Closed-form bounds for a C₂₀H₁₄ hydrocarbon with four hexagons in the Hubbard model

The molecule is C₂₀H₁₄, with the SMILES C=C1C=CC(=C)C2=C1C=C1C=CC3=CC=CC=C3C1=C2. Its 20 carbons, numbered in that order, have one π orbital each, and the 23 bonds are 1–2–3–4–5–6, 7–8–…–20, 2–8, 5–7, 7–20, 10–19 and 13–18. The Hamiltonian is H = −t Σ hᵢⱼ + U Σ nᵢ↑nᵢ↓, where hᵢⱼ = Σσ (c†ᵢσ cⱼσ + h.c.) hops along a bond. Here t = 1 and U = 6, so energies are in units of t.

We bracket E₀, the lowest energy of this finite lattice model with 20 π electrons, from the bond graph and its spectrum. Working figures are rounded, while bounds come from interval arithmetic.

Bounds are rounded outwards (lower ones down, upper ones up), and working figures to the nearest. Gaps and percentages come from the printed bounds.

The graph is bipartite, with the 10 atoms 1, 3, 5, 8, 10, 12, 14, 16, 18 and 20 on one sublattice and 10 on the other, so by Lieb's theorem the ground state has spin 0. Its adjacency matrix A has no zero eigenvalues, and the eigenvalues are ±x, where y = x² solves y¹⁰ − 23y⁹ + 219y⁸ − … + 25 = 0. So x = 2.5117, 2.2489, 1.8010, 1.6094, 1.4348, 1.2269, 1.0943, 0.7575, 0.5781 and 0.3620. Dropping the repulsion gives E₀ ≥ −2Σx ≥ −27.250.

At half filling the repulsion equals 3Σ(nᵢ − 1)². Give each atom all of its repulsion and half of each hop. Its d neighbours act as one orbital with hopping √d/2, so that star's lowest energy is 1.5 − √(2.25 + d). With two of degree 1, 10 of degree 2 and eight of degree 3, E₀ ≥ −2×0.3028 − 10×0.5616 − 8×0.7913 = −12.5520.

Langer and Mattis's bound splits H − 30 by spin, into two copies of Tσ + 1.5Σsᵢ(nᵢσ − ½), where Tσ is one spin's hopping and sᵢ = 2nᵢ,−σ − 1 = ±1 is conserved. With s the diagonal matrix of those signs, each is at least −½tr√(A² + 2.25 − 1.5(As + sA)). Changing sign on one sublattice reverses only the last term, so by concavity it can be dropped:
E₀ ≥ 30 − tr√(A² + 2.25) ≈ 30 − 2(2.9255 + 2.7032 + 2.3438 + 2.2000 + 2.0757 + 1.9379 + 1.8567 + 1.6804 + 1.6075 + 1.5431) = −11.7476, and the certified bound is E₀ ≥ −11.748.

Counting closed walks avoids the eigenvalues. From tr A² = 46, Jensen's inequality gives E₀ ≥ 30 − 20√(23/10 + 2.25) ≥ −12.662. The graph has 23 bonds, 34 two-bond paths, 49 three-bond paths, eight three-armed stars and four 6-cycles, so tr A⁴ = 2×23 + 4×34 = 182 and tr A⁶ = 2×23 + 12×34 + 6×49 + 12×8 + 12×4 = 892. The Gauss rule with these moments of y = x² has nodes at the roots of 127y² − 789y + 659, 0.9944 and 5.2182, with weights 13.8179 and 6.1821. It can only overestimate √(y + 2.25), whose fourth derivative is negative, so E₀ ≥ −11.784, which recovers 96% of the 0.914 that Jensen lost.

For upper bounds, let the two spins fill the negative levels of −A with opposite staggered potentials ±Δ. At Δ = 2.6, with ω = √(x² + Δ²), each eigenvalue ±x contributes −x²/ω to the hopping energy and Δ/ω to the total staggered moment.

x | eigenvalues | ω | x²/ω | Δ/ω
2.5117 | 2 | 3.6151 | 1.7451 | 0.7192
2.2489 | 2 | 3.4377 | 1.4712 | 0.7563
1.8010 | 2 | 3.1628 | 1.0255 | 0.8221
1.6094 | 2 | 3.0578 | 0.8471 | 0.8503
1.4348 | 2 | 2.9696 | 0.6932 | 0.8755
1.2269 | 2 | 2.8749 | 0.5236 | 0.9044
1.0943 | 2 | 2.8209 | 0.4245 | 0.9217
0.7575 | 2 | 2.7081 | 0.2119 | 0.9601
0.5781 | 2 | 2.6635 | 0.1255 | 0.9762
0.3620 | 2 | 2.6251 | 0.0499 | 0.9904

The hopping energy is −14.2350, and the moment per atom is m = 0.87762. Each atom's double occupancy is (1 − mᵢ²)/4, and uneven moments only lower the total, so this spin-density wave's repulsion is at most 30(1 − m²) ≈ 6.8935, and E₀ ≤ −7.341. A self-consistent unrestricted determinant reaches −7.370, with |n↑ − n↓| = 0.95 (1, 6), 0.89 (3, 4, 9, 11, 12, 14, 15, 16, 17, 20) and 0.84 (2, 5, 7, 8, 10, 13, 18, 19) on the atoms in brackets.

A product of singlets puts the six-electron ground state on the hexagons {7, 8, 9, 10, 19, 20} and {13, 14, 15, 16, 17, 18} (at most −2.6485 each) and the two-electron one on 1–2, 3–4, 5–6 and 11–12 (3 − √13 = −0.6056 each). The other seven bonds average to zero, so E₀ ≤ −7.719.

With the product of singlets, −11.748 ≤ E₀ ≤ −7.719, a gap of 52% of that state's binding energy from separate atoms. Redoing the closed-form constructions at other U, with Δ retuned (to 0, the free determinant, for U ≤ 1), gives:

U | E₀ ≥ | ≤ spin-density wave | ≤ product of singlets | gap to the best of these
0.5 | −24.908 | −24.749 | −21.612 | 0.64%
1 | −22.865 | −22.249 | −19.448 | 2.8%
2 | −19.512 | −17.250 | −15.763 | 13%
4 | −14.814 | −10.497 | −10.651 | 39%
8 | −9.639 | −5.608 | −5.984 | 61%
16 | −5.440 | −2.856 | −3.105 | 75%